Hydrogen in a hemisphere with a Robin wall: Temple and Lehmann bounds

In atomic units, H = −½∇² − 1/r acts in the 3D continuum region r < 10, z > 0, with ∂ψ/∂r = −0.25ψ at r = 10 and ψ = 0 on the flat part of the boundary. Enclose E, the lowest level with the angular factor cos θ. Levels are counted within that sector.

Bounds, including intermediate ones, are rounded outwards (lower ones down, upper ones up). Gaps and percentages come from the printed numbers.

If E < ρ ≤ E₂, the second level, then (H − E)(H − ρ) ≥ 0. That gives Temple's E ≥ ⟨H⟩ − variance/(ρ − ⟨H⟩) whenever ⟨H⟩ < ρ. A polynomial with one node whose local energy Hψ/ψ is proved to exceed −0.021 shows that E₂ does too. Rounding down, take ρ = −0.03.

The angular factor is an eigenfunction of the angular Laplacian with eigenvalue −2. Put r = 10x and write the radial function as r f(x). On 0 < x < 1,
  Hf = [−x f″ − 4f′ − 20f]/(200x).
The measure is x⁴ dx, and f needs f′(1) = −(7/2)f(1). The first four basis functions are
  f₁ = 9 − 7x,  Hf₁ = −(19/25)/x + 7/10
  f₂ = 11x − 9x²,  Hf₂ = −(11/50)/x − 13/20 + (9/10)x
  f₃ = 13x² − 11x³,  Hf₃ = −13/20 − (31/100)x + (11/10)x²
  f₄ = 15x³ − 13x⁴,  Hf₄ = −(27/20)x + (8/25)x² + (13/10)x³
i, j | ⟨fᵢ, fⱼ⟩ | ⟨fᵢ, Hfⱼ⟩ | ⟨Hfᵢ, Hfⱼ⟩
1, 1 | 11/5 | −76/375 | 46/1875
1, 2 | 101/56 | −223/1500 | 269/15000
2, 2 | 43/28 | −649/6000 | 1433/105000
1, 3 | 383/252 | −193/1680 | 353/25000
2, 3 | 479/360 | −55/672 | 1139/100000
3, 3 | 53/45 | −187/3150 | 12983/1260000
1, 4 | 157/120 | −2323/25200 | 989/84000
2, 4 | 193/165 | −643/10080 | 341/33600
3, 4 | 139/132 | −1567/36000 | 2101/210000
4, 4 | 21/22 | −19/660 | 73259/6930000

Alone, f₁ has ⟨H⟩ = −76/825 ≈ −0.09212 and variance 0.002665. Subtracting 0.002665/0.06212 ≈ 0.04290 gives E ≥ −0.1351.
The 2×2 secular equation 410625ε² + 42280ε − 588 = 0 has roots −0.11537 and 0.012412 (rounded up), so E ≤ −0.11537. Lehmann's vector, which maximizes the Temple bound, is near
  f = 2f₁ − f₂ = 18 − 25x + 9x²,
  Hf = −(13/10)/x + 41/20 − (9/10)x,
with ⟨H⟩ = −2723/26220 ≈ −0.1039 and variance 0.002045. Subtracting 0.002045/0.0739 ≈ 0.0277 gives E ≥ −0.1316.
The 3×3 secular equation ε³ − 0.0949558ε² − 0.0311920ε − 4.78960e-4 ≈ 0 has roots −0.12457, −0.016303 and 0.23584 (rounded up), so E ≤ −0.12457. Lehmann's vector is near
  f = 3f₁ − 3f₂ + f₃ = 27 − 54x + 40x² − 11x³,
  Hf = −(81/50)/x + 17/5 − (301/100)x + (11/10)x²,
with ⟨H⟩ = −11941/109325 ≈ −0.10922 and variance 0.001760. Subtracting 0.001760/0.07922 ≈ 0.02222 gives E ≥ −0.1315.
The 4×4 secular equation ε⁴ − 0.637473ε³ − 4.58908e-4 ε² + 0.0144110ε + 2.80312e-4 ≈ 0 has roots −0.12664, −0.019792, 0.18751 and 0.59641 (rounded up), so E ≤ −0.12664. Lehmann's vector is near
  f = 8f₁ − 18f₂ + 17f₃ − 6f₄ = 72 − 254x + 383x² − 277x³ + 78x⁴,
  Hf = −(53/25)/x + 25/4 − (1337/100)x + (839/50)x² − (39/5)x³,
with ⟨H⟩ ≈ −0.1198320 and variance 8.7123e-4. Subtracting 8.7123e-4/0.089832 ≈ 0.0096984 gives E ≥ −0.12954.

More polynomials close the gap, which is given relative to Δ = E₂ − E ≈ 0.107:
functions | Ritz upper | Temple with Ritz's vector | Lehmann lower | gap/Δ | seconds
1 | −0.092 | −0.136 | −0.136 | 0.41 | 0.001
2 | −0.115 | −0.150 | −0.132 | 0.16 | 0.002
3 | −0.1245 | −0.1406 | −0.1314 | 0.064 | 0.003
4 | −0.1266 | −0.1301 | −0.1294 | 0.026 | 0.004
6 | −0.126896 | −0.126923 | −0.126920 | 2.2e-4 | 0.007
8 | −0.126897694 | −0.126897736 | −0.126897725 | 2.9e-7 | 0.01
11 | −0.1268976949256 | −0.1268976949261 | −0.1268976949260 | 3.7e-12 | 0.02

At ρ = −0.03, raising the lower bound from −0.1294 to −0.1268976949260 closes 89% of the 4-function gap.

The sector's lowest level of H + gr² is concave in g, with slope ⟨r²⟩. Local-energy bounds put it above −0.12660971 at g = 0.00001, above −0.12718662 at g = −0.00001 and below −0.12689769 at g = 0. The two chords give 28.798 ≤ ⟨r²⟩ ≤ 28.893.